Free energy of the two-species Widom–Rowlinson gas on the square lattice with two types of bond

The infinite square lattice has a site at each integer (x,y). Sites that differ by (1,0) share a bond of type 1, and those that differ by (0,1) share a bond of type 2. Each site is empty (0, with n = 0) or holds a particle a or b (n = 1). cᵢⱼ is 1 for two particles of different species and otherwise 0. The Boltzmann weight has a factor (1 − cᵢⱼ) for each bond of type 1, (2/3)^cᵢⱼ for each bond of type 2 and (2/3)^nᵢ for each site. Bound κ = lim Z^(1/N), where Z sums these weights on a rectangle of N sites with free boundaries. The free energy per site is −kT ln κ.

Bounds are rounded outwards (lower ones down, upper ones up). Gaps and percentages come from the printed numbers.

Let λₙ and μₙ be the growth factors of Z per row on an open strip and on a cylinder, with rows of n sites along y. Building Z column by column instead uses a matrix S that is symmetric, because the weights are mirror symmetric. Rayleigh's principle for S, with half of a strip as trial vector, gives κ^(n−m) ≥ λₙ/λₘ for odd m < n, and tr Sⁿ gives κⁿ ≤ μₙ for even n (Calkin–Wilf).

Each growth factor is the top eigenvalue of a transfer matrix T. Rows equivalent under spatial symmetry or exchanging a with b form one class. Entry (i, j) sums the weights of all rows of class j that can follow one of class i. Rows that are forbidden, or that nothing can follow, are left out.

Strip of 1, on 0, a: 3T = [3 4; 3 2], so λ₁ = 2.
Strip of 2, on 00, 0a, aa, ab: 27T = [27 72 24 16; 27 54 12 8; 27 36 12 0; 27 36 0 8] maps (41, 31, 24, 23) to (4283, 3253, 2511, 2407), so 4283/41 ≤ 27λ₂ ≤ 3253/31. Numerically, λ₂ ≈ 3.8789.
Cylinder of 2, joined both ways round, on 00, 0a, aa, ab: 81T = [81 216 72 32; 81 162 36 16; 81 108 36 0; 81 108 0 16] maps (25, 19, 15, 14) to (7657, 5867, 4617, 4301), so 7657/25 ≤ 81μ₂ ≤ 5867/19. Numerically, μ₂ ≈ 3.7998.
Strip of 3, on 000, 00a, 0a0, 0aa, 0ab, a0a, a0b, aaa, aab, aba: 243T = [243 648 324 432 288 216 216 144 192 64; 243 486 324 324 216 108 108 72 96 32; 243 648 162 216 144 216 216 72 96 32; 243 486 162 216 72 108 108 72 48 0; 243 486 162 108 144 108 108 0 48 32; 243 324 324 216 144 108 0 72 0 32; 243 324 324 216 144 0 108 0 96 0; 243 324 162 216 0 108 0 72 0 0; 243 324 162 108 72 0 108 0 48 0; 243 324 162 0 144 108 0 0 0 32] maps (7, 5, 5, 4, 4, 4, 4, 3, 3, 3) to (12369, 9375, 9519, 7317, 7053, 7125, 7101, 5643, 5427, 5235), so 5235/3 ≤ 243λ₃ ≤ 9519/5. Numerically, λ₃ ≈ 7.5296.
Cylinder of 3, on 000, 00a, 0aa, 0ab, aaa, aab: 243T = [243 972 648 432 144 192; 243 810 432 288 72 96; 243 648 324 144 72 32; 243 648 216 216 0 64; 243 486 324 0 72 0; 243 486 108 144 0 32] maps (57, 44, 34, 33, 27, 25) to (101595, 78027, 60875, 58435, 48195, 44459), so 58435/33 ≤ 243μ₃ ≤ 60875/34. Numerically, μ₃ ≈ 7.3184.

Each eigenvalue lies between a Rayleigh quotient and the largest ratio (Tv)ᵢ/vᵢ of a positive vector (Collatz–Wielandt), and what follows uses those enclosures unrounded, or the exact values. The table takes the best m, and gives the least gap so far in ln κ over the estimated entropy, Δ ≈ 0.851 per site.
n | m | κ ≥ | κ ≤ | gap/Δ | time
2 | 1 | 1.9394 | 1.9493 | 0.60% | <0.01 s
3 | 1 | 1.9403 | – | 0.54% | <0.01 s
4 | 3 | 1.941107 | 1.941150 | 0.0026% | <0.01 s
5 | 3 | 1.941107 | – | 0.0026% | <0.01 s
6 | 5 | 1.94110846 | 1.94110888 | 2.5×10⁻⁵% | 0.01 s
7 | 5 | 1.94110846 | – | 2.5×10⁻⁵% | <0.01 s
8 | 7 | 1.9411084688 | 1.9411084740 | 3.1×10⁻⁷% | 0.06 s

Parity matters here: λ₃/λ₂ = 1.941154 exceeds κ. In ln κ, the row n = 4 lies 8.9×10⁻⁵% of Δ below the best lower bound and 0.0025% above the best upper one, whereas the naive λ₄^(1/4) = 1.955 lies 0.84% above the upper. Strips and cylinders with rows along x give 1.941108 ≤ κ ≤ 1.941134 up to n = 8.

Altogether 0.6632591855 ≤ ln κ ≤ 0.6632591883. Averaging each interaction independently, like Pauling, gives κ ≈ 7/3 × 139/147 × 41/49 = 1.8461, whose logarithm lies 5.9% of Δ below the lower bound.